Exact dimer ground states of a spin-½ chain with one dimer and a lone spin per cell

Each cell n ∈ ℤ has spins aₙ, bₙ and cₙ of length ½ (ħ = 1), in that order. With Tₙ = aₙ + bₙ,

H = D + λV, D = Σₙ 0.5 Tₙ², V = Σₙ [bₙ·Tₙ₊₁ + 2 cₙ·Tₙ₊₁].

Singlets on these dimers have energy 0. Bracket the range −λ₋ ≤ λ ≤ λ₊ in which no state is lower.

Bounds are rounded outwards (lower ones down, upper ones up). Percentages come from the printed bounds.

If C is a spin, or a sum of spins, outside a dimer of total spin T, and has length at most ℓ, then −r T²/2 ≤ C·T ≤ ℓ T²/2, with r = 1 for ℓ = ½ and ℓ + 1 otherwise, the triplet being the worst case. H ≥ 0 as long as each dimer's term in D pays for its terms in λV.

For λ > 0, the terms of V, grouped by dimer, obey (bₙ₋₁ + cₙ₋₁)·Tₙ + cₙ₋₁·Tₙ ≥ −(2 + 1) Tₙ²/2, so λ₊ ≥ 1/3. H is also the sum of the translates of

0.375 T₂² + 0.125 T₃² + λ[0.5 b₁·T₂ + 0.5 b₂·T₃ + 1.6 c₁·T₂ + 0.4 c₂·T₃],

which on b₁…b₃ first turns negative at |λ| = 0.3563 for total spin ½, 0.4550 for 3/2 and 0.8293 for 5/2 (and no sooner for any other), so λ₊ ≥ 0.356.

Any state with ⟨λV⟩ < 0 wins once |λ| > ⟨D⟩/|⟨V⟩|. Trial states that gained little or nothing are left out. As a product state that repeats every two cells, couple b₁ with a₂ to a singlet, so that ⟨b₁·a₂⟩ = −3/4; likewise c₁ with b₂; likewise c₂ with a₃. Per cell this has ⟨D⟩ = 3/4 and ⟨V⟩ = −15/8, so λ₊ ≤ 2/5. The best state of a finite run, with singlets and unpolarized lone spins elsewhere, gives λ₊ ≤ 0.3834 on c₁…b₃ (total spin 0), 0.3769 on a₁…b₃ (0), 0.3748 on c₁…b₄ (½), 0.3743 on a₁…b₄ (½) and 0.3734 on c₁…b₅ (0). Matrix-product states of bond dimension χ give λ₊ ≤ 0.7728/2.0919 ≤ 0.3695 (χ = 8) and 0.7501/2.0334 ≤ 0.3689 (χ = 16). Sharing each term among its copies in a cluster, equally or optimally, gives these lower bounds on λ₊:

best cluster tried of each length | equal shares | optimized | short of 0.3689 by | time
b₁…b₂ | 0.333 | 0.333 | 9.7% | 0.01 s
b₁…c₂ | 0.333 | 0.333 | 9.7% | 0.02 s
b₁…a₃ | 0.333 | 0.333 | 9.7% | 0.02 s
b₁…b₃ | 0.333 | 0.356 | 3.5% | 0.03 s
b₁…c₃ | 0.333 | 0.356 | 3.5% | 0.05 s
b₁…a₄ | 0.333 | 0.356 | 3.5% | 0.06 s
b₁…b₄ | 0.333 | 0.3606 | 2.2% | 0.2 s
b₁…c₄ | 0.333 | 0.3606 | 2.2% | 0.6 s
c₁…b₅ | 0.343 | 0.3606 | 2.2% | 3 s

So 0.3606 ≤ λ₊ ≤ 0.3689. The lower bound comes from the row b₁…b₄, and the upper from the state with χ = 16, by separate certificates that are not printed.

For λ < 0, the terms of −V, grouped by dimer, obey −(bₙ₋₁ + cₙ₋₁)·Tₙ − cₙ₋₁·Tₙ ≥ −(1 + 1/2) Tₙ²/2, so λ₋ ≥ 2/3.

As a product state that repeats every cell, point a₁, b₁, c₁ up. Per cell this has ⟨D⟩ = 1 and ⟨V⟩ = 3/2, so λ₋ ≤ 2/3. So λ₋ = 2/3 exactly.